# A lower bound from local energies: 5 electrons in 5 orbitals of HS···H···SiH₃ with H1 1.33 Å from S and 2.75 Å from Si

The reacting complex HS···H···SiH₃, with H1 1.33 Å from S and 2.75 Å from Si, in a straight line. Bond lengths in Å: Si–H6 1.46. We keep 5 electrons in 5 atom-centred combinations of ROHF/cc-pVDZ orbitals of the doublet, and freeze the other 30. They are 1 = s(H1), 2 = sp(S→H1), 3 = sp(Si→H6), 4 = s(H6), 5 = sp(Si). Only the Coulomb integrals (pp|qq) and the larger exchange integrals (pq|pq) are kept, and the mean field of the others is included in h. Off-diagonal elements of h that are smaller than 20 millihartree are dropped.

H = Σ h_pq E_pq + ½ Σ (pq|rs) (E_pq E_rs − δ_qr E_ps), where E_pq = a†_p↑ a_q↑ + a†_p↓ a_q↓. It is defined by these rounded integrals, in units of 10 millihartree, with h_pq = h_qp and (pq|rs) = (qp|rs) = (rs|pq). Any others are zero.
h11 = −155, h22 = −135, h33 = −134, h44 = −145, h55 = −135, h12 = −33, h15 = −8, h25 = 3, h34 = −28, h35 = −6
(11|11) = 80, (11|22) = 44, (11|33) = 18, (11|44) = 15, (11|55) = 25, (22|22) = 60, (22|33) = 13, (22|44) = 12, (22|55) = 17, (33|33) = 47, (33|44) = 39, (33|55) = 35, (44|44) = 78, (44|55) = 26, (55|55) = 42
(35|35) = 3

Proved bounds are rounded outwards, and the gaps between them come from the printed numbers. Means, estimates and other approximate numbers below are rounded one at a time, so a list of them can miss its exact total in the last digit, and one that shows as zero may just be small. The bounds and gains that are used to compare choices come from unrounded coefficients, so a proof with rounded ones can differ from them. Choices that are combined are tuned again together, so their gains do not simply add.

The aim is to bound the lowest energy E with three up and two down electrons from below, using only a guess at the sizes of the ground state's amplitudes.

## A trial state

For an upper bound use a Gutzwiller state ψ. Start from the determinant with these molecular orbitals, given as unnormalized combinations of orbitals 1 to 5:
two electrons in each of (45, 50, 0, 0, 4) and (0, −1, 38, 50, 8)
one up electron in (2, −4, 0, −4, 25)
Expand it in occupations of the original orbitals, and multiply each term by g_p for every doubly occupied p, with g = (0.85, 0.8, 0.95, 0.7, 0.8).
Let z1 be the number of electrons in orbital 1 minus one, m1 its up electrons minus its down electrons, and so on. Summing exactly over the determinants of ψ gives, after rounding,
⟨z⟩ ≈ (−0.06, 0.08, −0.11, 0.10, −0.01)
⟨z²⟩ ≈ (0.41, 0.41, 0.41, 0.41, 0.04)
The off-diagonal elements of h contribute −122.187 to its energy and the rest of H −441.604, both rounded up, so E ≤ −563.79.

## One square for each pair of determinants

Choose any positive number u_I for each determinant I. If H connects I and J by the element t, take the vector v = u_J |I⟩ ± u_I |J⟩, with the sign of t. The nonnegative operator |t| v v†/(u_I u_J) has that same element, and has |t| u_J/u_I and |t| u_I/u_J on its diagonal. Subtracting one of these for every such pair leaves a diagonal operator, with the values
e_I = H_II − Σ_J |H_IJ| u_J/u_I, summed over J ≠ I.
So E is at least the lowest of these local energies, which is Barta's inequality. The off-diagonal elements of H are the h_pq, for an electron that moves between p and q, and the exchange integrals (pq|pq), for two opposite spins that change places or a pair that moves. Measure the local energies from −463, the lowest H_II, and write a determinant by what each orbital holds.

Taking every u = 1 gives Gershgorin's bound.

The lowest local energies are those of these determinants, and of any with the same sum:
|↓↑↑↓↑⟩: 0 − 2·33 − 2·28 − 2·8 = −138
|↓↑↓↑↑⟩: 3 − 2·33 − 2·28 − 2·8 − 2·6 − 3 = −150
|↑↓↓↑↑⟩: 3 − 2·33 − 2·28 − 2·6 − 3·3 = −140
So E ≥ −463 − 150 = −613. The mean local energy, weighted by u², is about −48.48.
That mean is the energy of u itself when the signs are ignored, so no choice of u can give a bound above it.

## Improving the guess

Raising u for a determinant raises its own local energy and lowers its neighbours'. So u should grow where the local energy is lowest. Take u to be a product of factors g^f, like a Jastrow factor, where each f is a simple function of the occupations. These are the families to try:
- each orbital's charge: z1, z2, z3, z4, z5
- Gutzwiller factors: z1², z2², z3², z4², z5²
- each orbital's spin: m1, m2, m3, m4, m5
- spins across the strong hops: m1 m2, m3 m4
- charges across the strong hops: z1 z2, z3 z4
- both ends of a strong hop charged: z1² z2², z3² z4²
- other pairs of charges: z1 z3, z1 z5, z2 z5, z3 z5, z4 z5
- other coupled spins: m1 m5, m2 m5, m3 m5
A family is promising if it accounts for much of the variation in the local energy. So each round shows the share of its variance, weighted by u², that a least-squares fit gains from the family. But the bound depends only on the lowest local energies, so a family helps only if it tells those determinants from their neighbours. The last column is the lowest local energy with that family added, when all the g are tuned to make it highest (computed, not proved). We take the best by that column, for up to four rounds. After each choice we tune the g with a preference for values near 1, round them, and then adjust them in steps of 0.01 to raise the bound. That preference, as well as the rounding, can leave the bound below the value in the table.

## Round 1

| family | share of the variance | lowest local energy |
| --- | --- | --- |
| each orbital's charge | 1% | −150.0 |
| Gutzwiller factors | 20% | −118.3 |
| each orbital's spin | 1% | −130.0 |
| spins across the strong hops | 26% | −124.7 |
| charges across the strong hops | 44% | −129.3 |
| both ends of a strong hop charged | 3% | −129.3 |
| other pairs of charges | 18% | −132.5 |
| other coupled spins | 0% | −139.4 |

Take Gutzwiller factors. Tuning, rounding and adjusting the g gives
u = 1.12^(z1²) · 0.75^(z2²) · 1.22^(z3²) · 0.67^(z4²) · 0.54^(z5²)

The lowest local energies are those of these determinants, and of any with the same sum, where the ratios are shown rounded:
|↓↑↓↑↑⟩: 3 − 66·0.8400 − 56·0.8174 − 16·0.6048 − 12·0.6588 − 3·1.0000 ≈ −118.80
|↓↑02↑⟩: 18 − 56·1.2234 − 66·0.8400 − 16·0.6048 − 6·0.4426 ≈ −118.28
|↑0022⟩: 52 − 56·1.2234 − 33·1.4933 − 12·1.5179 − 8·2.0741 − 6·2.4691 − 3·1.0000 ≈ −118.41
So E ≥ −463 − 118.8 = −581.8. The mean local energy, weighted by u², is about −48.02.

## Round 2

| family | share of the variance | lowest local energy |
| --- | --- | --- |
| each orbital's charge | 2% | −113.9 |
| each orbital's spin | 1% | −111.3 |
| spins across the strong hops | 18% | −110.9 |
| charges across the strong hops | 56% | −113.5 |
| both ends of a strong hop charged | 9% | −112.0 |
| other pairs of charges | 15% | −114.0 |
| other coupled spins | 0% | −112.7 |

Take spins across the strong hops. Tuning, rounding and adjusting the g gives
u = 1.39^(z1²) · 1.66^(z2²) · 1.87^(z3²) · 1.16^(z4²) · 0.56^(z5²) · 0.37^(m1 m2) · 0.39^(m3 m4)

The lowest local energies are those of these determinants, and of any with the same sum, where the ratios are shown rounded:
|02↓↑↑⟩: 23 − 66·1.1713 − 56·0.8460 − 12·0.4084 − 8·0.4029 − 3·0.3373 − 3·0.1521 ≈ −111.27
|020↑2⟩: 24 − 66·1.17132 − 16·1.28469 − 28·0.62032 − 6·2.44853 − 3·1.00000 − 6·0.37242 ≈ −111.16
|02↑02⟩: 52 − 66·1.1713 − 28·1.6121 − 16·1.2847 − 6·3.3393 ≈ −111.04
So E ≥ −463 − 111.28 = −574.28. The mean local energy, weighted by u², is about −71.38.

## Round 3

| family | share of the variance | lowest local energy |
| --- | --- | --- |
| each orbital's charge | 1% | −106.6 |
| each orbital's spin | 0% | −109.2 |
| charges across the strong hops | 70% | −107.9 |
| both ends of a strong hop charged | 2% | −108.1 |
| other pairs of charges | 19% | −109.3 |
| other coupled spins | 0% | −109.5 |

Take each orbital's charge. Tuning, rounding and adjusting the g gives
u = 1.46^(z1²) · 1.46^(z2²) · 1.76^(z3²) · 1.2^(z4²) · 0.53^(z5²) · 0.39^(m1 m2) · 0.38^(m3 m4) · 1.01^(z1) · 1.08^(z2) · 0.9^(z3) · 0.99^(z4) · 1.03^(z5)

The lowest local energies are those of these determinants, and of any with the same sum, where the ratios are shown rounded:
|↑↓↑↑↓⟩: 3 − 33·0.88894 − 33·0.77744 − 3·6.92521 − 6·2.80931 − 6·2.14492 − 8·0.30776 − 8·0.29592 ≈ −107.32
|↑↑0↓2⟩: 7 − 8·6.926 − 3·7.406 − 28·0.620 − 6·2.465 − 3·0.764 − 6·0.356 ≈ −107.20
|020↑2⟩: 24 − 66·1.1249 − 16·1.2672 − 28·0.6198 − 6·2.4651 − 3·0.7635 − 6·0.3560 ≈ −107.09
So E ≥ −463 − 107.33 = −570.33. The mean local energy, weighted by u², is about −73.12.

## Round 4

| family | share of the variance | lowest local energy |
| --- | --- | --- |
| each orbital's spin | 0% | −105.1 |
| charges across the strong hops | 71% | −103.9 |
| both ends of a strong hop charged | 2% | −104.0 |
| other pairs of charges | 18% | −104.8 |
| other coupled spins | 0% | −105.2 |

Take charges across the strong hops. Tuning, rounding and adjusting the g gives
u = 1.09^(z1²) · 1.08^(z2²) · 1.01^(z3²) · 0.7^(z4²) · 0.68^(z5²) · 0.28^(m1 m2) · 0.35^(m3 m4) · 1.05^(z1) · 1.12^(z2) · 0.88^(z3) · 0.95^(z4) · 1.02^(z5) · 0.4^(z1 z2) · 0.3^(z3 z4)

The lowest local energies are those of these determinants, and of any with the same sum, where the ratios are shown rounded:
|↑↑↓↑↓⟩: 0 − 28·0.890 − 8·2.725 − 28·0.764 − 8·2.572 − 3·2.880 − 3·2.389 ≈ −104.50
|↑↑↑↓↓⟩: 3 − 28·0.8904 − 8·2.7250 − 28·0.7641 − 8·2.5715 − 3·2.8800 − 3·2.3887 − 6·0.2786 − 6·0.2074 − 3·0.1225 ≈ −104.79
|20↑20⟩: 61 − 66·1.29444 − 28·1.33654 − 6·5.73864 − 16·0.52425 ≈ −104.68
So E ≥ −463 − 104.79 = −567.79. The mean local energy, weighted by u², is about −100.87.

## Where the slack is

The bound is about 4.00 below the upper bound. In ψ the squares account for 1.60 of that, and local energies above the lowest for 2.40. A perfect u would make all the local energies equal, and give about −564.96 (computed, not proved), which is the lowest energy if every off-diagonal element of H is made negative. The rest of the way to E is the price of ignoring the signs, which can't all be favourable around every loop of moves.

## Result

So −567.79 ≤ E ≤ −563.79 is proved for this Hamiltonian. The window is 4.00 wide (about 40 millihartree). Diagonalizing in floating point gives E ≈ −563.92, which isn't part of the proof.

# The same method for 5 electrons in 5 orbitals of HS···H···SiH₃ with H1 1.56 Å from S and 1.69 Å from Si

The reacting complex HS···H···SiH₃, with H1 1.56 Å from S and 1.69 Å from Si, in a straight line. Bond lengths in Å: Si–H6 1.46. We keep 5 electrons in 5 atom-centred combinations of ROHF/cc-pVDZ orbitals of the doublet, and freeze the other 30. They are 1 = s(H1), 2 = p(S), 3 = sp(Si), 4 = sp(Si→H6), 5 = s(H6). Only the Coulomb integrals (pp|qq) and the larger exchange integrals (pq|pq) are kept, and the mean field of the others is included in h. Off-diagonal elements of h that are smaller than 20 millihartree are dropped.

H = Σ h_pq E_pq + ½ Σ (pq|rs) (E_pq E_rs − δ_qr E_ps), where E_pq = a†_p↑ a_q↑ + a†_p↓ a_q↓. It is defined by these rounded integrals, in units of 10 millihartree, with h_pq = h_qp and (pq|rs) = (qp|rs) = (rs|pq). Any others are zero.
h11 = −175, h22 = −135, h33 = −147, h44 = −144, h55 = −153, h12 = −23, h13 = −25, h14 = −4, h23 = 2, h34 = −5, h45 = −28
(11|11) = 84, (11|22) = 37, (11|33) = 37, (11|44) = 27, (11|55) = 20, (22|22) = 52, (22|33) = 20, (22|44) = 16, (22|55) = 14, (33|33) = 44, (33|44) = 37, (33|55) = 27, (44|44) = 47, (44|55) = 39, (55|55) = 78
(34|34) = 4

The aim is to bound the lowest energy E with three up and two down electrons from below, using only a guess at the sizes of the ground state's amplitudes.

## A trial state

For an upper bound use a Gutzwiller state ψ. Start from the determinant with these molecular orbitals, given as unnormalized combinations of orbitals 1 to 5:
two electrons in each of (20, 19, 14, 1, −1) and (0, −1, 1, 14, 20)
one up electron in (−5, 20, −19, 0, 3)
Expand it in occupations of the original orbitals, and multiply each term by g_p for every doubly occupied p, with g = (0.9, 0.65, 0.7, 1, 0.65).
Summing exactly over the determinants of ψ gives, after rounding,
⟨z⟩ ≈ (0.01, 0.12, −0.14, −0.11, 0.12)
⟨z²⟩ ≈ (0.42, 0.28, 0.33, 0.41, 0.40)
The off-diagonal elements of h contribute −120.93 to its energy and the rest of H −460.75, both rounded up, so E ≤ −581.68.

## One square for each pair of determinants

The off-diagonal elements of H are the h_pq, for an electron that moves between p and q, and the exchange integrals (pq|pq), for two opposite spins that change places or a pair that moves. Measure the local energies from −484, the lowest H_II, and write a determinant by what each orbital holds.

Taking every u = 1 gives Gershgorin's bound.

The lowest local energies are those of these determinants, and of any with the same sum:
|↓↑↑↑↓⟩: 0 − 2·28 − 2·25 − 2·23 − 2·4 = −160
|↓↑↑↓↑⟩: 4 − 2·28 − 2·25 − 2·23 − 2·5 − 4 = −162
|↓↑↑02⟩: 15 − 2·28 − 2·25 − 2·23 − 5 − 4 = −146
So E ≥ −484 − 162 = −646. The mean local energy, weighted by u², is about −63.12.

## Improving the guess

Take u to be a product of factors g^f, like a Jastrow factor, where each f is a simple function of the occupations. These are the families to try:
- each orbital's charge: z1, z2, z3, z4, z5
- Gutzwiller factors: z1², z2², z3², z4², z5²
- each orbital's spin: m1, m2, m3, m4, m5
- spins across the strong hops: m1 m2, m1 m3, m4 m5
- charges across the strong hops: z1 z2, z1 z3, z4 z5
- both ends of a strong hop charged: z1² z2², z1² z3², z4² z5²
- other pairs of charges: z1 z4, z1 z5, z2 z3, z3 z4, z3 z5
- other coupled spins: m1 m4, m2 m3, m3 m4
The last column is the lowest local energy with that family added, when all the g are tuned to make it highest (computed, not proved).

## Round 1

| family | share of the variance | lowest local energy |
| --- | --- | --- |
| each orbital's charge | 6% | −162.0 |
| Gutzwiller factors | 23% | −131.0 |
| each orbital's spin | 2% | −137.3 |
| spins across the strong hops | 30% | −127.8 |
| charges across the strong hops | 35% | −143.5 |
| both ends of a strong hop charged | 5% | −143.3 |
| other pairs of charges | 50% | −156.0 |
| other coupled spins | 1% | −138.3 |

Take spins across the strong hops. Tuning, rounding and adjusting the g gives
u = 0.87^(m1 m2) · 0.86^(m1 m3) · 0.89^(m4 m5)

The lowest local energies are those of these determinants, and of any with the same sum, where the ratios are shown rounded:
|↓↑↑↓↑⟩: 4 − 96·0.7482 − 56·0.8900 − 10·0.7654 − 4·0.5858 ≈ −127.66
|↓↑↑02⟩: 15 − 100·0.748 − 56·1.124 − 5·0.860 ≈ −127.04
|0220↑⟩: 25 − 50·1.1628 − 46·1.1494 − 32·1.0000 − 5·1.1236 − 5·0.8900 ≈ −128.08
So E ≥ −484 − 128.09 = −612.09. The mean local energy, weighted by u², is about −68.73.

## Round 2

| family | share of the variance | lowest local energy |
| --- | --- | --- |
| each orbital's charge | 6% | −120.0 |
| Gutzwiller factors | 10% | −117.4 |
| each orbital's spin | 2% | −122.6 |
| charges across the strong hops | 48% | −114.8 |
| both ends of a strong hop charged | 1% | −114.9 |
| other pairs of charges | 45% | −116.2 |
| other coupled spins | 1% | −122.2 |

Take charges across the strong hops. Tuning, rounding and adjusting the g gives
u = 0.75^(m1 m2) · 0.76^(m1 m3) · 0.54^(m4 m5) · 0.87^(z1 z2) · 0.89^(z1 z3) · 0.61^(z4 z5)

The lowest local energies are those of these determinants, and of any with the same sum, where the ratios are shown rounded:
|↑↓↑↓↑⟩: 4 − 46·1.13430 − 56·0.88525 − 10·0.71053 − 8·0.53289 − 4·0.98684 − 4·0.50485 ≈ −115.09
|2↑0↓↑⟩: 23 − 56·0.8852 − 25·1.5614 − 25·0.8783 − 23·0.8900 − 4·0.6408 − 5·0.4806 − 2·1.0230 ≈ −115.05
|0220↑⟩: 25 − 50·1.0188 − 46·1.0324 − 28·1.0000 − 5·1.6481 − 4·0.7921 − 5·0.4806 ≈ −115.24
So E ≥ −484 − 115.25 = −599.25. The mean local energy, weighted by u², is about −88.12.

## Round 3

| family | share of the variance | lowest local energy |
| --- | --- | --- |
| each orbital's charge | 15% | −111.1 |
| Gutzwiller factors | 27% | −110.2 |
| each orbital's spin | 5% | −112.6 |
| both ends of a strong hop charged | 10% | −114.6 |
| other pairs of charges | 12% | −111.6 |
| other coupled spins | 7% | −111.5 |

Take Gutzwiller factors. Tuning, rounding and adjusting the g gives
u = 0.76^(m1 m2) · 0.73^(m1 m3) · 0.51^(m4 m5) · 0.69^(z1 z2) · 0.86^(z1 z3) · 0.28^(z4 z5) · 0.95^(z1²) · 0.79^(z2²) · 1.04^(z3²) · 0.69^(z4²) · 0.7^(z5²)

The lowest local energies are those of these determinants, and of any with the same sum, where the ratios are shown rounded:
|↑↓↑↓↑⟩: 4 − 46·1.1324 − 56·0.8798 − 10·0.5013 − 4·0.8554 − 8·0.3480 − 4·0.4881 ≈ −110.53
|↓↑20↑⟩: 10 − 28·1.0145 − 23·0.9612 − 5·3.7430 − 25·0.6942 − 23·0.7109 − 4·2.3857 − 4·1.0000 − 5·0.5188 − 2·0.7908 ≈ −110.65
|↓↑↑02⟩: 15 − 56·1.1367 − 50·0.6374 − 46·0.6034 − 5·0.3081 − 4·0.2139 ≈ −110.68
So E ≥ −484 − 110.68 = −594.68. The mean local energy, weighted by u², is about −95.52.

## Round 4

| family | share of the variance | lowest local energy |
| --- | --- | --- |
| each orbital's charge | 33% | −104.6 |
| each orbital's spin | 2% | −109.3 |
| both ends of a strong hop charged | 1% | −109.0 |
| other pairs of charges | 2% | −110.1 |
| other coupled spins | 1% | −109.7 |

Take each orbital's charge. Tuning, rounding and adjusting the g gives
u = 0.76^(m1 m2) · 0.74^(m1 m3) · 0.52^(m4 m5) · 0.52^(z1 z2) · 0.9^(z1 z3) · 0.28^(z4 z5) · 0.84^(z1²) · 0.63^(z2²) · 1.15^(z3²) · 0.7^(z4²) · 0.64^(z5²) · 1.01^(z1) · 1.14^(z2) · 0.91^(z3) · 0.92^(z4) · 1.03^(z5)

The lowest local energies are those of these determinants, and of any with the same sum, where the ratios are shown rounded:
|↓↑↑↑↓⟩: 0 − 28·0.9315 − 28·0.7431 − 25·0.6700 − 23·0.6460 − 25·0.5439 − 23·0.5071 − 4·0.1888 − 4·0.1566 ≈ −105.14
|2↑0↓↑⟩: 23 − 25·1.493 − 28·0.931 − 25·0.862 − 28·0.743 − 23·0.762 − 4·0.467 − 2·0.757 − 5·0.282 ≈ −105.07
|0↑202⟩: 47 − 56·1.0736 − 25·1.8387 − 25·1.0620 − 23·0.5980 − 10·0.3165 − 2·1.1878 − 4·0.0649 ≈ −105.19
So E ≥ −484 − 105.2 = −589.2. The mean local energy, weighted by u², is about −97.50.

## Where the slack is

The bound is about 7.52 below the upper bound. In ψ the squares account for 4.26 of that, and local energies above the lowest for 3.25. Rounding accounts for the remaining 0.01. A perfect u would make all the local energies equal, and give about −584.31 (computed, not proved), which is the lowest energy if every off-diagonal element of H is made negative. The rest of the way to E is the price of ignoring the signs, which can't all be favourable around every loop of moves.

## Result

So −589.20 ≤ E ≤ −581.68 is proved for this Hamiltonian. The window is 7.52 wide (about 75 millihartree). Diagonalizing in floating point gives E ≈ −581.86, which isn't part of the proof.

# The same method for two Si–H σ bonds and one unpaired electron of HS···H···SiH₃ with H1 2.62 Å from S and 1.47 Å from Si

The reacting complex HS···H···SiH₃, with H1 2.62 Å from S and 1.47 Å from Si, in a straight line. Bond lengths in Å: Si–H6 1.46. We keep 5 electrons in 5 atom-centred combinations of ROHF/cc-pVDZ orbitals of the doublet, and freeze the other 30. They are 1 = s(H1), 2 = sp(Si→H1), 3 = sp(Si→H6), 4 = s(H6), 5 = p(S). Only the Coulomb integrals (pp|qq) and the larger exchange integrals (pq|pq) are kept, and the mean field of the others is included in h. Off-diagonal elements of h that are smaller than 20 millihartree are dropped.

H = Σ h_pq E_pq + ½ Σ (pq|rs) (E_pq E_rs − δ_qr E_ps), where E_pq = a†_p↑ a_q↑ + a†_p↓ a_q↓. It is defined by these rounded integrals, in units of 10 millihartree, with h_pq = h_qp and (pq|rs) = (qp|rs) = (rs|pq). Any others are zero.
h11 = −163, h22 = −144, h33 = −142, h44 = −152, h55 = −106, h12 = −28, h13 = −4, h15 = −5, h23 = −4, h24 = −4, h34 = −28
(11|11) = 79, (11|22) = 39, (11|33) = 28, (11|44) = 22, (11|55) = 22, (22|22) = 46, (22|33) = 38, (22|44) = 28, (22|55) = 15, (33|33) = 46, (33|44) = 39, (33|55) = 13, (44|44) = 78, (44|55) = 11, (55|55) = 48
(23|23) = 5

The aim is to bound the lowest energy E with three up and two down electrons from below, using only a guess at the sizes of the ground state's amplitudes.

## A trial state

For an upper bound use a Gutzwiller state ψ. Start from the determinant with these molecular orbitals, given as unnormalized combinations of orbitals 1 to 5:
two electrons in each of (20, 16, 1, 0, 3) and (0, 1, 14, 20, 0)
one up electron in (−1, −2, 0, 0, 20)
Expand it in occupations of the original orbitals, and multiply each term by g_p for every doubly occupied p, with g = (0.75, 0.9, 1, 0.65, 0.7).
Summing exactly over the determinants of ψ gives, after rounding,
⟨z⟩ ≈ (0.10, −0.11, −0.11, 0.11, 0.01)
⟨z²⟩ ≈ (0.41, 0.41, 0.40, 0.40, 0.01)
The off-diagonal elements of h contribute −110.13 to its energy and the rest of H −437.28, both rounded up, so E ≤ −547.41.

## One square for each pair of determinants

The off-diagonal elements of H are the h_pq, for an electron that moves between p and q, and the exchange integrals (pq|pq), for two opposite spins that change places or a pair that moves. Measure the local energies from −457, the lowest H_II, and write a determinant by what each orbital holds.

Taking every u = 1 gives Gershgorin's bound.

The lowest local energies are those of these determinants, and of any with the same sum:
|↓↑↑↓↑⟩: 0 − 4·28 − 4·4 − 2·5 = −138
|↑↓↓↑↑⟩: 0 − 4·28 − 4·4 = −128
|↓↑↓↑↑⟩: 5 − 4·28 − 3·5 − 2·4 = −130
So E ≥ −457 − 138 = −595. The mean local energy, weighted by u², is about −45.72.

## Improving the guess

Take u to be a product of factors g^f, like a Jastrow factor, where each f is a simple function of the occupations. These are the families to try:
- each orbital's charge: z1, z2, z3, z4, z5
- Gutzwiller factors: z1², z2², z3², z4², z5²
- each orbital's spin: m1, m2, m3, m4, m5
- spins across the strong hops: m1 m2, m3 m4
- charges across the strong hops: z1 z2, z3 z4
- both ends of a strong hop charged: z1² z2², z3² z4²
- other pairs of charges: z1 z3, z1 z4, z1 z5, z2 z3, z2 z4
- other coupled spins: m1 m3, m1 m5, m2 m3, m2 m4
The last column is the lowest local energy with that family added, when all the g are tuned to make it highest (computed, not proved).

## Round 1

| family | share of the variance | lowest local energy |
| --- | --- | --- |
| each orbital's charge | 7% | −138.0 |
| Gutzwiller factors | 31% | −114.7 |
| each orbital's spin | 5% | −128.9 |
| spins across the strong hops | 28% | −117.9 |
| charges across the strong hops | 29% | −123.5 |
| both ends of a strong hop charged | 2% | −123.5 |
| other pairs of charges | 48% | −124.8 |
| other coupled spins | 3% | −126.6 |

Take Gutzwiller factors. Tuning, rounding and adjusting the g gives
u = 0.87^(z1²) · 1.03^(z2²) · 1.06^(z3²) · 0.82^(z4²) · 0.22^(z5²)

The lowest local energies are those of these determinants, and of any with the same sum, where the ratios are shown rounded:
|↓↑↑↓↑⟩: 0 − 56·0.8961 − 56·0.8692 − 8·0.9222 − 8·0.8446 − 10·0.1914 ≈ −114.91
|020↑2⟩: 37 − 56·1.11595 − 10·5.22466 − 28·0.77358 − 8·0.91592 − 5·1.00000 − 4·0.79612 ≈ −114.91
|0↑↓↑2⟩: 38 − 10·5.2247 − 56·0.8692 − 28·1.1839 − 8·1.0918 − 5·1.0000 − 4·1.2184 ≈ −114.68
So E ≥ −457 − 114.92 = −571.92. The mean local energy, weighted by u², is about −58.95.

## Round 2

| family | share of the variance | lowest local energy |
| --- | --- | --- |
| each orbital's charge | 4% | −108.1 |
| each orbital's spin | 6% | −113.6 |
| spins across the strong hops | 36% | −108.4 |
| charges across the strong hops | 57% | −107.6 |
| both ends of a strong hop charged | 15% | −103.3 |
| other pairs of charges | 59% | −105.0 |
| other coupled spins | 5% | −109.2 |

Take both ends of a strong hop charged. Tuning, rounding and adjusting the g gives
u = 0.54^(z1²) · 0.6^(z2²) · 0.46^(z3²) · 0.42^(z4²) · 0.39^(z5²) · 2.67^(z1² z2²) · 4.5^(z3² z4²)

The lowest local energies are those of these determinants, and of any with the same sum, where the ratios are shown rounded:
|↓0↑2↑⟩: 27 − 8·3.9683 − 28·1.0952 − 28·0.9000 − 8·2.9845 − 4·3.4500 − 10·0.5623 ≈ −103.91
|2002↑⟩: 32 − 56·1.1560 − 56·1.1502 − 8·0.3351 − 8·0.3303 − 5·0.2705 ≈ −103.82
|0↑↓↑2⟩: 38 − 56·0.8694 − 10·4.7483 − 28·1.1111 − 8·0.7369 − 5·1.0000 − 4·0.8519 ≈ −103.58
So E ≥ −457 − 103.92 = −560.92. The mean local energy, weighted by u², is about −63.88.

## Round 3

| family | share of the variance | lowest local energy |
| --- | --- | --- |
| each orbital's charge | 3% | −98.4 |
| each orbital's spin | 7% | −102.3 |
| spins across the strong hops | 38% | −101.9 |
| charges across the strong hops | 54% | −102.7 |
| other pairs of charges | 55% | −101.1 |
| other coupled spins | 12% | −101.4 |

Take each orbital's charge. Tuning, rounding and adjusting the g gives
u = 0.53^(z1²) · 0.62^(z2²) · 0.45^(z3²) · 0.38^(z4²) · 0.41^(z5²) · 2.48^(z1² z2²) · 4.85^(z3² z4²) · 0.99^(z1) · 0.9^(z2) · 0.91^(z3) · 1.01^(z4) · 1.22^(z5)

The lowest local energies are those of these determinants, and of any with the same sum, where the ratios are shown rounded:
|↓↑↑↓↑⟩: 0 − 28·0.9205 − 28·0.8964 − 28·0.7472 − 28·0.7408 − 5·0.2678 − 4·0.2644 − 4·0.2595 − 5·0.1763 − 4·0.2192 − 4·0.2099 ≈ −98.57
|2020↑⟩: 48 − 56·1.3383 − 56·1.1155 − 5·0.9781 − 8·0.2947 − 5·0.3844 ≈ −98.58
|0↑202⟩: 64 − 56·1.33827 − 10·3.73436 − 28·1.28679 − 8·0.94051 − 4·0.93626 − 4·0.69677 ≈ −98.37
So E ≥ −457 − 98.59 = −555.59. The mean local energy, weighted by u², is about −65.17.

## Round 4

| family | share of the variance | lowest local energy |
| --- | --- | --- |
| each orbital's spin | 6% | −97.3 |
| spins across the strong hops | 39% | −97.0 |
| charges across the strong hops | 56% | −96.8 |
| other pairs of charges | 58% | −95.7 |
| other coupled spins | 12% | −96.4 |

Take other pairs of charges. Tuning, rounding and adjusting the g gives
u = 0.61^(z1²) · 0.6^(z2²) · 0.69^(z3²) · 0.58^(z4²) · 0.24^(z5²) · 2.21^(z1² z2²) · 2.02^(z3² z4²) · 1.01^(z1) · 0.9^(z2) · 0.89^(z3) · 1.01^(z4) · 1.22^(z5) · 2.02^(z1 z3) · 2.15^(z1 z4) · 0.83^(z1 z5) · 1.55^(z2 z3) · 1.65^(z2 z4)

The lowest local energies are those of these determinants, and of any with the same sum, where the ratios are shown rounded:
|↓↑↑↓↑⟩: 0 − 28·0.9174 − 28·0.9077 − 28·0.7208 − 28·0.7124 − 5·0.2131 − 4·0.2367 − 4·0.2365 − 4·0.1879 − 4·0.1836 − 5·0.1460 ≈ −96.41
|2002↑⟩: 32 − 56·1.102 − 56·1.090 − 8·0.284 − 8·0.284 − 5·0.202 ≈ −96.31
|↑0022⟩: 36 − 56·1.16036 − 28·1.09166 − 5·4.94948 − 8·1.34941 − 4·0.30814 ≈ −96.32
So E ≥ −457 − 96.41 = −553.41. The mean local energy, weighted by u², is about −70.98.

## Where the slack is

The bound is about 6.00 below the upper bound. In ψ the squares account for 4.06 of that, and local energies above the lowest for 1.93. Rounding accounts for the remaining 0.01. A perfect u would make all the local energies equal, and give about −549.45 (computed, not proved), which is the lowest energy if every off-diagonal element of H is made negative. The rest of the way to E is the price of ignoring the signs, which can't all be favourable around every loop of moves.

## Result

So −553.41 ≤ E ≤ −547.41 is proved for this Hamiltonian. The window is 6.00 wide (about 60 millihartree). Diagonalizing in floating point gives E ≈ −547.53, which isn't part of the proof.